Freezing one spin at a time: a lower bound for a 12-site piece of the triangular lattice in the attractive Hubbard model

The sites, with one orbital each, lie on a triangular grid:

 1   2   3
   4   5   6
     7   8   9  10
              11  12

The 21 nearest-neighbour bonds are 1–2–3, 4–5–6, 7–8–9–10–11–12, 1–4, 2–4, 2–5, 3–5, 3–6, 4–7, 5–7, 5–8, 6–8, 6–9, 9–11 and 10–12. The Hamiltonian is H = −t Σ hᵢⱼ + U Σ nᵢ↑nᵢ↓, where hᵢⱼ = Σσ (c†ᵢσ cⱼσ + h.c.) hops along a bond. Here t = −1 and U = −4, so energies are in units of |t|.

We bound E₀, the lowest energy of this finite lattice model with 10 electrons, from below using only 12×12 matrices.

Bounds are rounded outwards (lower ones down, upper ones up), unless marked “about”. Gaps and percentages come from the printed numbers.

The one-electron levels are −2.163, −2, −1.593, −1.255, −1 (twice), −0.651, 0.311, 1, 1.727, 2.696 and 3.929, so 10 free electrons leave an open shell, with two in the two orbitals at −1. Minimizing the one-body part and the interaction separately gives about −36.02. From above, the best determinant found gives −26.948 and a Lanczos vector of spin 0 over 627,264 determinants gives E₀ ≤ −28.567, a correlation energy of 1.619.

Every multiplet has a state with five electrons of each spin. Write H = H↑ + H↓, where H↑ has the up spins' one-body terms and half of the interaction. The down electrons don't move in H↑ (a Falicov–Kimball model), so its minimum is found by freezing them on five sites, lowering those by 2, and filling the lowest five levels. H↓ has the same minimum. There are 792 patterns, in 322 symmetry classes, and all were bounded in interval arithmetic in 0.02 s. These are the lowest eight and the highest two. A bond is cut if just one of its ends holds a frozen electron.

frozen on | equivalent patterns | bonds cut | moving electrons there | energy ≥
{3, 4, 5, 10, 11} | 2 | 13 | 3.84 | −14.6795
{2, 4, 5, 6, 9} | 2 | 12 | 3.81 | −14.6788
{4, 5, 6, 10, 11} | 2 | 14 | 3.88 | −14.6659
{3, 5, 7, 10, 11} | 1 | 12 | 3.79 | −14.6620
{2, 5, 6, 10, 11} | 2 | 14 | 3.90 | −14.6447
{2, 5, 6, 7, 9} | 2 | 13 | 3.87 | −14.6153
{5, 6, 7, 10, 11} | 2 | 13 | 3.87 | −14.6002
{2, 4, 5, 6, 8} | 1 | 10 | 3.74 | −14.5990
{1, 3, 4, 10, 12} | 4 | 10 | 3.69 | −13.5276
{1, 2, 3, 10, 12} | 4 | 8 | 3.68 | −13.5044

With {3, 4, 5, 10, 11} frozen, the filled levels are −3.654, −3, −2.884, −2.622 and −2.519, and the next is −1.262. Before rounding, the filled levels add up to the table's first energy, so E₀ ≥ 2×(−14.6795) = −29.3590. That closes 89% of the distance from −36.02 to the upper bound and leaves 49% of the correlation energy.

Nothing yet makes the frozen and the moving electrons share one density, as the two spins do at Sᶻ = 0 in any multiplet. Adding Σ wᵢ(nᵢ↑ − nᵢ↓) to H↑ and subtracting it from H↓ leaves H unchanged, and keeps the halves mirror images. A moving electron now pays wᵢ and a frozen one −wᵢ. The table gives mean densities per spin and site for the pattern above, each rounded on its own, and tuned values of w, with w₁ = 0.

equivalent sites | frozen | moving | trial state | w
1 | 0 | 0.09 | 0.19 | 0
2, 4 | 1/2 | 0.50 | 0.52 | −0.51
3, 7 | 1/2 | 0.47 | 0.38 | −0.4
5 | 1 | 0.76 | 0.67 | −0.8
6, 8 | 0 | 0.12 | 0.46 | −0.33
9 | 0 | 0.24 | 0.46 | −0.43
10, 11 | 1 | 0.78 | 0.41 | −0.48
12 | 0 | 0.16 | 0.14 | −0.1

lowest patterns now | bonds cut | filled levels' sum ≥ | Σw over the pattern | energy ≥
{1, 2, 5, 6, 8} | 10 | −16.4626 | −1.97 | −14.4926
{2, 6, 8, 10, 11} | 14 | −16.6221 | −2.13 | −14.4921
{2, 3, 4, 6, 9} | 11 | −16.6711 | −2.18 | −14.4911
{1, 2, 5, 6, 9} | 12 | −16.5610 | −2.07 | −14.4910
{4, 5, 6, 10, 11} | 14 | −17.0900 | −2.6 | −14.4900
{1, 4, 5, 6, 9} | 12 | −16.5593 | −2.07 | −14.4893

So E₀ ≥ 2×(−14.4926) = −28.9852, and the gap shrinks by 47%, to 26% of the correlation energy. For other U and electron numbers N the same steps give:

U | N | a lowest pattern at w = 0 | bonds cut | E₀ ≥ | with tuned w | E₀ ≤ (determinant)
0.5 | 10 | {1, 9, 10, 11, 12} | 4 | −15.444 | −15.193 | −15.024
2 | 10 | {1, 3, 10, 11, 12} | 7 | −14.032 | −13.388 | −12.152
4 | 10 | {1, 3, 10, 11, 12} | 7 | −12.845 | −11.994 | −9.516
8 | 10 | {1, 3, 10, 11, 12} | 7 | −11.687 | −10.687 | −7.343
16 | 10 | {3, 7, 10, 11, 12} | 8 | −10.938 | −10.012 | −6.684
−4 | 4 | {5, 9} | 10 | −12.583 | −12.289 | −11.406
−4 | 6 | {2, 5, 9} | 12 | −18.509 | −18.109 | −16.748
−4 | 8 | {3, 4, 5, 9} | 13 | −24.065 | −23.699 | −21.928
−4 | 12 | {2, 5, 6, 7, 10, 11} | 15 | −34.742 | −34.129 | −31.994
−4 | 14 | {2, 4, 5, 6, 8, 10, 11} | 14 | −39.495 | −38.899 | −36.626
−4 | 16 | {1, 2, 5, 6, 7, 9, 10, 12} | 14 | −43.148 | −42.962 | −40.645